Lehmann's and Ritz's bounds from two functions for a well between two plateaus

(a) A particle on the line has H = −d²/dx² + V with V = 20 tanh⁴x + tanh²x − 4 tanh x (ħ²/2m = 1). E₀ < E₁ < … are its levels. Enclose E₀ and E₁ with 2 × 2 matrices.
(b) As in (a), with V = 20 tanh⁴x + tanh²x − 9 tanh x.

Bounds, including those on roots, are rounded outwards (lower ones down, upper ones up). Percentage gaps come from the rounded numbers as printed.

(a) Put t = tanh x ∈ (−1, 1), so that t′ = 1 − t² and V = 20t⁴ + t² − 4t, which tends to 25 on the left and 17 on the right.

Let E₂ mean the edge of the continuum if there is no third level. The Rosen–Morse potential V₀ = 594t²/25 − 88t/25 has levels eₙ = 594/25 − (22/5 − n)² − (1936/625)/(22/5 − n)² while 22/5 − n > 2√11/5, and a continuum from 506/25. Since
  V − V₀ + 83/12 = 20t⁴ − 569t²/25 − 12t/25 + 83/12 = 20(t² − 7/12)² + (43/75)(t − 18/43)² + 103/9675 ≥ 0
min–max gives E₂ ≥ 3929/225 − 83/12 = 9491/900 > 21/2.

Put K = H − 21/2, and take χ₁ = φ = e^(x/2) sech³x and χ₂ = tφ. Then Kχ₁ = (20t⁴ − 11t² − t − 31/4)φ and Kχ₂ = (20t⁵ − 19t³ + t/4 − 1)φ. Averaging over the normalized φ², (n + 6)⟨tⁿ⁺¹⟩ = n⟨tⁿ⁻¹⟩ + ⟨tⁿ⟩, so ⟨t⟩ = 1/6, ⟨t²⟩ = 1/6, ⟨t³⟩ = 1/16, ⟨t⁴⟩ = 1/16, ⟨t⁵⟩ = 1/32, ⟨t⁶⟩ = 1/32, ⟨t⁷⟩ = 7/384, ⟨t⁸⟩ = 7/384, ⟨t⁹⟩ = 3/256 and ⟨t¹⁰⟩ = 3/256. Then
  A₁₁ = (χ₁, Kχ₁) = ⟨20t⁴ − 11t² − t − 31/4⟩ = 5/4 − 11/6 − 1/6 − 31/4 = −17/2
  A₁₂ = (χ₁, Kχ₂) = ⟨20t⁵ − 19t³ + t/4 − 1⟩ = 5/8 − 19/16 + 1/24 − 1 = −73/48
  A₂₂ = (χ₂, Kχ₂) = ⟨20t⁶ − 19t⁴ + t²/4 − t⟩ = 5/8 − 19/16 + 1/24 − 1/6 = −11/16
  B₁₁ = (Kχ₁, Kχ₁) = ⟨400t⁸ − 440t⁶ − 40t⁵ − 189t⁴ + 22t³ + 343t²/2 + 31t/2 + 961/16⟩ = 175/24 − 55/4 − 5/4 − 189/16 + 11/8 + 343/12 + 31/12 + 961/16 = 877/12
  B₁₂ = (Kχ₁, Kχ₂) = ⟨400t⁹ − 600t⁷ − 20t⁶ + 59t⁵ − t⁴ + 289t³/2 + 43t²/4 − 15t/16 + 31/4⟩ = 75/16 − 175/16 − 5/8 + 59/32 − 1/16 + 289/32 + 43/24 − 5/32 + 31/4 = 1279/96
  B₂₂ = (Kχ₂, Kχ₂) = ⟨400t¹⁰ − 760t⁸ + 371t⁶ − 40t⁵ − 19t⁴/2 + 38t³ + t²/16 − t/2 + 1⟩ = 75/16 − 665/48 + 371/32 − 5/4 − 19/32 + 19/8 + 1/96 − 1/12 + 1 = 373/96
and the overlaps are S = [[1, 1/6], [1/6, 1/6]]. A is negative definite, with determinant 8135/2304.

Write E = 21/2 − s. Ritz's det(A + sS) = 0 is 64s² − 736s + 1627 = 0, with roots of at least 8.514 and 2.985. Lehmann's det(B + sA) = 0 is 32540s² − 393956s + 981127 = 0, with roots of at most 8.602 and 3.506. The latter is Ritz's method for 1/K on the vectors Kχ, and gives lower bounds on E₀ and E₁, since K has no third negative level.

So 1.898 ≤ E₀ ≤ 1.986 and 6.994 ≤ E₁ ≤ 7.515, gaps of 1.6% and 9.5% of the numerical spacing. The uncertified numerical values are 1.9404 and 7.4180.

(b) Put t = tanh x ∈ (−1, 1), so that t′ = 1 − t² and V = 20t⁴ + t² − 9t, which tends to 30 on the left and 12 on the right.

The Rosen–Morse potential V₀ = 99t²/4 − 9t has levels eₙ = 99/4 − (9/2 − n)² − (81/4)/(9/2 − n)² while 9/2 − n > 3√2/2, and a continuum from 63/4. Since
  V − V₀ + 57/8 = 20t⁴ − 95t²/4 + 57/8 = 20(t² − 19/32)² + 19/256 ≥ 0
min–max gives E₂ ≥ 763/50 − 57/8 = 1627/200 > 65/8.

Put K = H − 65/8, and take χ₁ = φ = e^x·(sech x)^(5/2) and χ₂ = tφ. Then Kχ₁ = (20t⁴ − 31t²/4 − 4t − 53/8)φ and Kχ₂ = (20t⁵ − 59t³/4 − 2t² + 3t/8 − 2)φ. Averaging over the normalized φ², (n + 5)⟨tⁿ⁺¹⟩ = n⟨tⁿ⁻¹⟩ + 2⟨tⁿ⟩, so ⟨t⟩ = 2/5, ⟨t²⟩ = 3/10, ⟨t³⟩ = 1/5, ⟨t⁴⟩ = 13/80, ⟨t⁵⟩ = 1/8, ⟨t⁶⟩ = 17/160, ⟨t⁷⟩ = 7/80, ⟨t⁸⟩ = 49/640, ⟨t⁹⟩ = 21/320 and ⟨t¹⁰⟩ = 15/256. Then
  A₁₁ = (χ₁, Kχ₁) = ⟨20t⁴ − 31t²/4 − 4t − 53/8⟩ = 13/4 − 93/40 − 8/5 − 53/8 = −73/10
  A₁₂ = (χ₁, Kχ₂) = ⟨20t⁵ − 59t³/4 − 2t² + 3t/8 − 2⟩ = 5/2 − 59/20 − 3/5 + 3/20 − 2 = −29/10
  A₂₂ = (χ₂, Kχ₂) = ⟨20t⁶ − 59t⁴/4 − 2t³ + 3t²/8 − 2t⟩ = 17/8 − 767/320 − 2/5 + 9/80 − 4/5 = −87/64
  B₁₁ = (Kχ₁, Kχ₁) = ⟨400t⁸ − 310t⁶ − 160t⁵ − 3279t⁴/16 + 62t³ + 1899t²/16 + 53t + 2809/64⟩ = 245/8 − 527/16 − 20 − 42627/1280 + 62/5 + 5697/160 + 106/5 + 2809/64 = 73577/1280
  B₁₂ = (Kχ₁, Kχ₂) = ⟨400t⁹ − 450t⁷ − 120t⁶ − 171t⁵/16 + 69t⁴/2 + 1645t³/16 + 109t²/4 + 353t/64 + 53/4⟩ = 105/4 − 315/8 − 51/4 − 171/128 + 897/160 + 329/16 + 327/40 + 353/160 + 53/4 = 14457/640
  B₂₂ = (Kχ₂, Kχ₂) = ⟨400t¹⁰ − 590t⁸ − 80t⁷ + 3721t⁶/16 − 21t⁵ − 113t⁴/16 + 115t³/2 + 521t²/64 − 3t/2 + 4⟩ = 375/16 − 2891/64 − 7 + 63257/2560 − 21/8 − 1469/1280 + 23/2 + 1563/640 − 3/5 + 4 = 4887/512
and the overlaps are S = [[1, 2/5], [2/5, 3/10]]. A is negative definite, with determinant 4843/3200.

Write E = 65/8 − s. Ritz's det(A + sS) = 0 is 448s² − 3934s + 4843 = 0, with roots of at least 7.3 and 1.48. Lehmann's det(B + sA) = 0 is 4959232s² − 55053528s + 125815203 = 0, with roots of at most 7.89 and 3.22.

So 0.23 ≤ E₀ ≤ 0.83 and 4.90 ≤ E₁ ≤ 6.65, gaps of 10% and 30% of the numerical spacing. The uncertified numerical values are 0.407 and 6.333.